Three-photon Rabi model with a Kerr term: lowest level of a sector

A doublet (σz = ±1, σ₊ = σ₋† = |↑⟩⟨↓|) couples to an untruncated oscillator a. In units of a's quantum,
H = a†a + 0.1σz + 0.05a†²a² + 0.05(a³ + a†³)(σ₊ + σ₋).
Enclose the lowest energy E among the states that H connects to |0,↓⟩ (no quanta).

Bounds are rounded outwards (lower ones down, upper ones up). Gaps, misses and percentage errors come from the printed numbers.

a³σ₊ annihilates |0,↓⟩, and a†³σ₊ and a†³σ₋ alternately generate |0,↓⟩, |3,↑⟩, |6,↓⟩, |9,↑⟩, |12,↓⟩, …. In this chain d(n) = ⟨n|H|n⟩ and β(n) = ⟨n−1|H|n⟩², counting sites from 0.
|6j,↓⟩: d(2j) = 6j − 0.1 + 0.05(6j)(6j−1) = 1.8j² + 5.7j − 0.1, β(2j) = 0.0025(6j)(6j−1)(6j−2).
|6j+3,↑⟩: d(2j+1) = (6j+3) + 0.1 + 0.05(6j+3)(6j+2) = 1.8j² + 7.5j + 3.4, β(2j+1) = 0.0025(6j+3)(6j+2)(6j+1).
Thus d = −0.1, 3.4, 7.4, 12.7, 18.5, 25.6, 33.2, 42.1, … and β = 0, 0.015, 0.3, 1.26, 3.3, 6.825, 12.24, 19.95, ….

For any weight q > 0, a link can lower the energy by at most qψ(n)² + (β/q)ψ(n−1)², by a completed square. So H ≥ diag R, with R(n) = d(n) − q(n) − β(n+1)/q(n+1) and q(0) = 0. The weights q(2j) = 0.05(6j)(6j−1) and q(2j+1) = 0.05(6j+3)(6j+2) give
R(2j) = 1.8j² + 5.7j − 0.1 − 0.05(6j)(6j−1) − 0.05(6j+1) = 5.7j − 0.15,
R(2j+1) = 1.8j² + 7.5j + 3.4 − 0.05(6j+3)(6j+2) − 0.05(6j+4) = 5.7j + 2.9.
So R = −0.15, 2.9, 5.55, 8.6, 11.25, … and E ≥ R(0) = −0.15.

Now keep sites 0 to 3 exact. Beyond site 3, R(n) ≥ R(4) = 11.25 ≥ x = −0.1045, so there the pivots of H − x, eliminated inwards by p(n) = d(n) − x − β(n+1)/p(n+1), are at least q(n). From q(4) = 6.6, rounding down:
p(3): 12.8045 − 3.3/6.6 → 12.3045
p(2): 7.5045 − 1.26/12.3045 → 7.402
p(1): 3.5045 − 0.3/7.402 → 3.4639
p(0): 0.0045 − 0.015/3.4639 → 0.0001
All are positive, so E ≥ −0.1045. The state ψ = (200, −7, 1) has Σψ² = 40050 and Σdψ² = −4000 + 166.6 + 7.4 = −3826, and the links subtract 2(1400√0.015 + 7√0.3) ≥ 350.5, so ⟨H⟩ ≤ (−3826 − 350.5)/40050 ≤ −0.1042.

The coupling lowers the level by S = d(0) − E ≈ 0.00433. Each row is a separate certificate, whose pivots keep more digits than the worked ones.
last site kept | lower (pivots) | upper (chain cut there) | gap/S | time
1 | −0.10454 | −0.10428 | 0.060 | 5 ms
2 | −0.1043323 | −0.1043298 | 5.8e-4 | 5 ms
3 | −0.104330504 | −0.104330476 | 6.5e-6 | 4 ms

The bound −0.15 misses by 1055% of S, of which 8.4% is ⟨R⟩ − R(0) and 91.6% the dropped squares. Uncertified, ⟨a†a⟩ ≈ 0.00379 and ⟨σz⟩ ≈ −0.998.

Second-order perturbation theory about site 0 gives −0.1 − 0.015/3.5 ≈ −0.104285714, which is too high by 1.0% of S. Fourth order adds (0.015/3.5²)(0.015/3.5 − 0.3/7.5) ≈ −0.000043732, and the sum, −0.104329446, is too high by 0.024% of S. Without the odd links (rotating-wave approximation) the lowest level is the unpaired |0,↓⟩, at −0.1, which is too high by 100% of S.

With the couplings scaled by λ, new round weights, and the miss and S taken from each row's upper bound:
λ | bound from the least R | E | its miss/S
0.25 | −0.103125 | [−0.100269, −0.100268] | 1066%
0.5 | −0.11250 | [−0.10108, −0.10107] | 1068%
1.5 | −0.21250 | [−0.10988, −0.10987] | 1040%
2 | −0.3000 | [−0.1180, −0.1179] | 1017%
3 | −0.5500 | [−0.1432, −0.1431] | 944%